Two coupled potential curves

(a) A particle on the line with two internal states has H = −d²/dx² + [[V₁, C], [C, V₂]] (ħ²/2m = 1), with V₁ = 4x² + 4x, V₂ = 4x² − 6x + 1 and C = 3. Enclose its lowest energy E₀.
(b) As in (a), with V₂ = 4x² − 6x + 2.

Bounds are rounded outwards (lower ones down, upper ones up). Gaps and percentages come from the rounded numbers as printed.

(a) Each channel obeys −d²/dx² ≥ W′ − W² with a W of its own. So with Uᵢ = Vᵢ + Wᵢ′ − Wᵢ², H ≥ E if U₁ > E and (U₁ − E)(U₂ − E) ≥ C² everywhere.

The uncoupled oscillators' W₁ = 2x + 1 and W₂ = 2x − 3/2 give the constants 1 and 3/4, so E₀ ≥ 7/8 − √((1/8)² + 9) = 7/8 − √577/8 > −2.1277.

Take W₁ = W₂ = x − 1/4, and E = −15/8. Then
  U₁ − E = 3x² + 9x/2 + 45/16 = 3(x + 3/4)² + 9/8
  U₂ − E = 3x² − 11x/2 + 61/16
  (U₁ − E)(U₂ − E) − C² = 9x⁴ − 3x³ − 39x²/8 + 27x/16 + 441/256 = 9(x² − x/6 − 1/3)² + (7/8)(x + 11/28)² + 1053/1792
so E₀ ≥ −15/8 = −1.875.

Take W₁ = 5x/3 + 1/3 and W₂ = 5x/3 − 5/6, and E = −27/20. Then
  U₁ − E = 11x²/9 + 26x/9 + 523/180 = (11/9)(x + 13/11)² + 791/660
  U₂ − E = 11x²/9 − 29x/9 + 299/90
  (U₁ − E)(U₂ − E) − C² = 121x⁴/81 − 11x³/27 − 2749x²/1620 + 127x/540 + 10577/16200 = (121/81)(x² − 3x/22 − 3/5)² + (11/162)(x − 3/44)² + 16367/142560
so E₀ ≥ −27/20 = −1.35.

Upper bound. Put exp(−a(x − bᵢ)²/2) in channel i, with overlap exp(−a(b₁ − b₂)²/4). For a = 5/3, b₁ = −1/6 and b₂ = 5/12, the channels' energies are 5/6 + 6/5 − 5/9 = 133/90 and 5/6 + 6/5 − 29/36 = 221/180, and their coupling is 3e^(−245/1728). So E₀ ≤ 487/360 − √((1/8)² + 9e^(−245/864)) < −1.2536.

So −1.3500 ≤ E₀ ≤ −1.2536, a gap of 7.1% of the height above the lower adiabatic curve's minimum (1.36). Numerically (uncertified) E₀ ≈ −1.25808. On the same scale the lower bounds −2.1277, −1.8750 and −1.3500 miss it by 64%, 45% and 6.8%, and the upper by 0.33%.

(b) The uncoupled oscillators' W₁ = 2x + 1 and W₂ = 2x − 3/2 give the constants 1 and 7/4, so E₀ ≥ 11/8 − √((3/8)² + 9) = 11/8 − 3√65/8 > −1.6484.

Take W₁ = W₂ = x, and E = −3/2. Then
  U₁ − E = 3x² + 4x + 5/2 = 3(x + 2/3)² + 7/6
  U₂ − E = 3x² − 6x + 9/2
  (U₁ − E)(U₂ − E) − C² = 9x⁴ − 6x³ − 3x² + 3x + 9/4 = (x + 1/2)²[9(x − 5/6)² + 3/2] + 2(x − 1/4)² + 3/16
so E₀ ≥ −3/2 = −1.5.

Take W₁ = 7x/4 + 1/2 and W₂ = 19x/12 − 3/4, and E = −9/10. Then
  U₁ − E = 15x²/16 + 9x/4 + 12/5 = (15/16)(x + 6/5)² + 21/20
  U₂ − E = 215x²/144 − 29x/8 + 941/240
  (U₁ − E)(U₂ − E) − C² = 1075x⁴/768 − 5x³/128 − 689x²/768 + 39x/320 + 41/100 = (x − 3/5)²[(1075/768)(x + 126/215)² + 101/4128] + (1/16)(x + 11/10)² + 61/400
so E₀ ≥ −9/10 = −0.9.

For a = 5/3, b₁ = −1/4 and b₂ = 1/3, the channels' energies are 5/6 + 6/5 − 3/4 = 77/60 and 5/6 + 6/5 + 4/9 = 223/90, and their coupling is 3e^(−245/1728). So E₀ ≤ 677/360 − √((43/72)² + 9e^(−245/864)) < −0.7904.

So −0.9000 ≤ E₀ ≤ −0.7904, a gap of 7.5% of the height above the lower adiabatic curve's minimum (1.46). Numerically (uncertified) E₀ ≈ −0.79412. On the same scale the lower bounds −1.6484, −1.5000 and −0.9000 miss it by 59%, 48% and 7.3%, and the upper by 0.25%.